Moment hierarchy for the spin-1 Heisenberg model on a modulated triangular lattice, J = (1, 0.2, 0.4, 0.5)

Spins 1 sit on an infinite triangular lattice with a periodic pattern of couplings. Its 2D cell has four sites (A1 to A3, B), and B(1,−1) is B shifted by (1,−1) cells. Each cell's twelve bonds form four symmetry classes:
class 1, J₁ = 1: A1–B, A2–B, A3–B(1,−1) (making three-arm stars)
class 2, J₂ = 0.2: A1–A2(0,1), A1–A3(0,1), A2–A3 (making triangles)
class 3, J₃ = 0.4: A1–B(1,0), A2–B(0,−1), A3–B (making three-arm stars)
class 4, J₄ = 0.5: A1–A2(1,0), A1–A3, A2–A3(−1,0) (making triangles)
H = Σ J Sᵢ·Sⱼ counts each bond once, with ħ = 1. Bound the ground-state energy per site, e.

Bounds and proved ranges are rounded outwards (lower ends down, upper ends up). Gaps and percentages come from the printed numbers.

Let c₁, c₂, c₃, c₄ be the means of ⟨S·S⟩ over each class. Then e = 0.75 c₁ + 0.15 c₂ + 0.3 c₃ + 0.375 c₄. Squares give a first bound. Their four-spin terms cancel by S×S = iS, and an unbonded pair is given its extreme S·S.
Let S be A1's spin, and L₁ the spin of B, L₂ the sum over A2(0,1), A3(0,1), L₃ the spin of B(1,0) and L₄ the sum over A2(1,0), A3. For U = −3.12 S − 0.88 L₁ − 0.31 L₂ − 0.12 L₃ − 0.98 L₄ + iS×(0.88 L₁ + 0.3 L₂ + 0.12 L₃ + L₄) and V = 3.13 + S·(0.88 L₁ + 0.3 L₂ + 0.12 L₃ + L₄),
  0 ≤ U†·U + V² = 29.2657 + 14.168 S·L₁ + 5.4084 S·L₂ + 2.2056 S·L₃ + 15.6552 S·L₄ + 2.3232 L₁² + 1.6016 L₁·L₂ + 0.6336 L₁·L₃ + 5.2448 L₁·L₄ + 0.2761 L₂² + 0.2184 L₂·L₃ + 1.8076 L₂·L₄ + 0.0432 L₃² + 0.7152 L₃·L₄ + 2.9604 L₄².
On average S·L₁ = c₁, S·L₂ = 2c₂, S·L₃ = c₃, S·L₄ = 2c₄, L₁² = 2, L₁·L₂ ≤ 1 + c₃, L₁·L₃ ≤ 1, L₁·L₄ ≤ 1 + c₃, L₂² = 4 + 2c₂, L₂·L₃ ≤ 1 + c₁, L₂·L₄ ≤ 4, L₃² = 2, L₃·L₄ ≤ 1 + c₁ and L₄² = 4 + 2c₄, so 15.1016 c₁ + 11.369 c₂ + 9.052 c₃ + 37.2312 c₄ ≥ −62.5885.
Let S be B's spin, and L₁ the sum over A1, A2, A3(−1,1) and L₃ the sum over A1(−1,0), A2(0,1), A3. For U = −4.05 S − L₁ − 0.33 L₃ + iS×(L₁ + 0.33 L₃) and V = 4.05 + S·(L₁ + 0.33 L₃),
  0 ≤ U†·U + V² = 49.2075 + 21.3 S·L₁ + 7.6923 S·L₃ + 3L₁² + 1.98 L₁·L₃ + 0.3267 L₃².
On average S·L₁ = 3c₁, S·L₃ = 3c₃, L₁² ≤ 12, L₁·L₃ ≤ 3 + 3c₂ + 3c₄ and L₃² ≤ 12, so 63.9 c₁ + 5.94 c₂ + 23.0769 c₃ + 5.94 c₄ ≥ −95.0679.
Multiplying by 0.008521 and 0.009723 and adding gives e ≥ −1.45767 + R, with the remainder R = 0.00002 c₁ − 0.00463 c₂ − 0.00151 c₃ − 0.000002 c₄ (rounded away from zero). Since c₁ ≥ −2, c₂ ≤ 1, c₃ ≤ 1 and c₄ ≤ 1, R ≥ −0.00619. So e ≥ −1.4639.

Any state bounds e from above. These repeat a unit along the given cell vectors, perhaps with commuting or disjoint gates on top, so that interval arithmetic can evaluate them on the infinite lattice.
optimized unit | repeated by | e ≤
twelve unentangled spins | (1,1) (1,−2) | −0.9163
twelve spins with 36 commuting gates exp(−iθSᶻSᶻ), one a bond, in local axes | (1,1) (1,−2) | −1.1295
three 8-site clusters | (3,−3) (1,1) | −1.1500
three 8-site clusters joined by six 3-site gates | (3,−3) (1,1) | −1.1778

The matrix ⟨P†Q⟩ over any list of operators is positive semidefinite in every state. A ground state averaged over symmetries keeps its energy, so entries can be equated under translations and 3 point operations, and many vanish or coincide by spin symmetries and time reversal. Optimizing over the remaining entries, or moments, is a semidefinite program, whose dual certificate is verified in interval arithmetic. Lists are centred on A1 and B, with 1 included, and reach is the sum of an operator's sites' distances from the centre, in bonds. For example, with A1, B, A2(0,1) as sites 0 to 2, the matrix's real part, summed over components, includes
P \ Q | S₀ | S₁ | S₂ | iS₀×S₁ | iS₀×S₂
S₀ | 2 | c₁ | c₂ | −c₁ | −c₂
S₁ | c₁ | 2 | c₃ | c₁ | 0
S₂ | c₂ | c₃ | 2 | 0 | c₂
iS₀×S₁ | −c₁ | c₁ | 0 | 4 − c₁ − ⟨(S₀·S₁)²⟩ | 2c₃ − Re⟨(S₀·S₁)(S₀·S₂)⟩
iS₀×S₂ | −c₂ | 0 | c₂ | 2c₃ − Re⟨(S₀·S₁)(S₀·S₂)⟩ | 4 − c₂ − ⟨(S₀·S₂)²⟩

rung | operators added (how many at each centre) | moments | e ≥ | relative gap to −1.1778 | uncertified c₁, c₂, c₃, c₄ | seconds
1 | Sᵢ to reach 1 (7+7) | 12 | −1.8327 | 56% | −1.84, −1.00, 0.23, −1.00 | <0.1
2 | Sᵢ to reach 2 (19+19) | 40 | −1.8327 | 56% | −1.84, −1.00, 0.23, −1.00 | <0.1
3 | Sᵢ·Sⱼ on bonds to reach 3 (30+30) | 220 | −1.8327 | 56% | −1.84, −1.00, 0.23, −1.00 | <0.1
4 | Sᵢ×Sⱼ on bonds to reach 2 (12+12) | 280 | −1.2964 | 10% | −1.29, −0.54, 0.03, −0.69 | 0.1
5 | rank-2 SᵢSⱼ on bonds to reach 2 (12+12) | 280 | −1.2964 | 10% | −1.29, −0.54, 0.03, −0.69 | 0.1
6 | products of spins two steps apart to reach 2 (63+63) | 1016 | −1.2518 | 6.3% | −1.24, −0.50, 0.09, −0.73 | 1
7 | three-spin products to reach 2 (60+60) | 1380 | −1.2425 | 5.5% | −1.24, −0.52, 0.11, −0.70 | 2
8 | Sᵢ to reach 3 (37+37); Sᵢ·Sⱼ on bonds to reach 4 (42+42); Sᵢ×Sⱼ on bonds to reach 4 (42+42); rank-2 SᵢSⱼ on bonds to reach 4 (42+42); products of spins two steps apart to reach 3 (135+135) | 4392 | −1.2285 | 4.3% | −1.25, −0.49, 0.12, −0.68 | 29
Rank 2 is the symmetric traceless part of the tensor product, and pairs two steps apart get all three products. Three-spin products live on connected triples, as Sᵢ(Sⱼ·Sₖ) and Sᵢ·(Sⱼ×Sₖ). The levels of a three-arm star require 3c₁ ≥ −4, but rungs 1, 2 and 3 have −5.52, −5.52 and −5.52. Rung 4 has −3.87.

Starting from rung 7's −1.2425, each group of operators is either dropped or extended by one shell, and the extensions' gains were used to choose rung 8:
operators | e ≥ if dropped | next reach (how many) | moments | e ≥ if extended
Sᵢ | −1.2695 | 3 (37+37) | 2120 | −1.2351
Sᵢ·Sⱼ on bonds | −1.2491 | 4 (42+42) | 1592 | −1.2421
Sᵢ×Sⱼ on bonds | −1.2961 | 3 (30+30) | 1852 | −1.2351
rank-2 SᵢSⱼ on bonds | −1.2425 | 3 (30+30) | 1852 | −1.2425
products of spins two steps apart | −1.2610 | 3 (135+135) | 2504 | −1.2367
three-spin products | −1.2518 | not run | – | –
Dropping Sᵢ×Sⱼ on bonds costs most, 0.0536 or 83% of that rung's gap.

Rung 8 raises the −1.4639 worked out above to −1.2285, with a separate certificate that isn't printed. So −1.2285 ≤ e ≤ −1.1778, which is 0.2615 to 0.3122 below the unentangled state's −0.9163. Diagonalizing 12 sites with periods (1,1) (1,−2) gives an uncertified −1.2328, which the lower bound rules out for the infinite lattice. Minimizing and maximizing a mean under rung 7 and e ≤ −1.1778 bounds it too.
symmetry-averaged mean | rung 8, uncertified | best trial state | proved range
c₁ | −1.247 | −1.263 | −1.333 to −0.975
c₂ | −0.494 | −0.391 | −0.764 to 0.031
c₃ | 0.117 | 0.151 | not run
c₄ | −0.677 | −0.580 | −0.835 to −0.395
S·S on A1–A2 (2 steps) | 0.907 | not run | ≥ 0.468
S·S on A1–A3(1,0) (2 steps) | 0.744 | not run | −0.559 to 0.995
S·S on A1–A3(−1,0) (3 steps) | −0.475 | not run | −0.838 to 0.356
S·S on A1–B(0,−1) (3 steps) | 0.099 | not run | not run
S·S on A1–A1(1,1) (4 steps) | 0.822 | not run | not run

At other values of the spin S, rung 7 and a state with commuting gates, its repeating unit and angles chosen afresh for each row, give these bounds, beside the rung's uncertified means, all divided by S²:
S | e/S² ≥ | e/S² ≤ | relative gap | c₁ | c₂ | c₃ | c₄ | S·S on A1–A2
1/2 | −1.5687 | −1.3864 | 13% | −1.56 | −0.69 | 0.11 | −0.87 | 0.88
3/2 | −1.1295 | −1.0543 | 7.1% | −1.14 | −0.51 | 0.11 | −0.62 | 0.94
2 | −1.0741 | −1.0183 | 5.5% | −1.08 | −0.50 | 0.11 | −0.58 | 0.96
5/2 | −1.0414 | −0.9972 | 4.4% | −1.05 | −0.50 | 0.11 | −0.56 | 0.97
3 | −1.0199 | −0.9833 | 3.7% | −1.03 | −0.50 | 0.11 | −0.55 | 0.97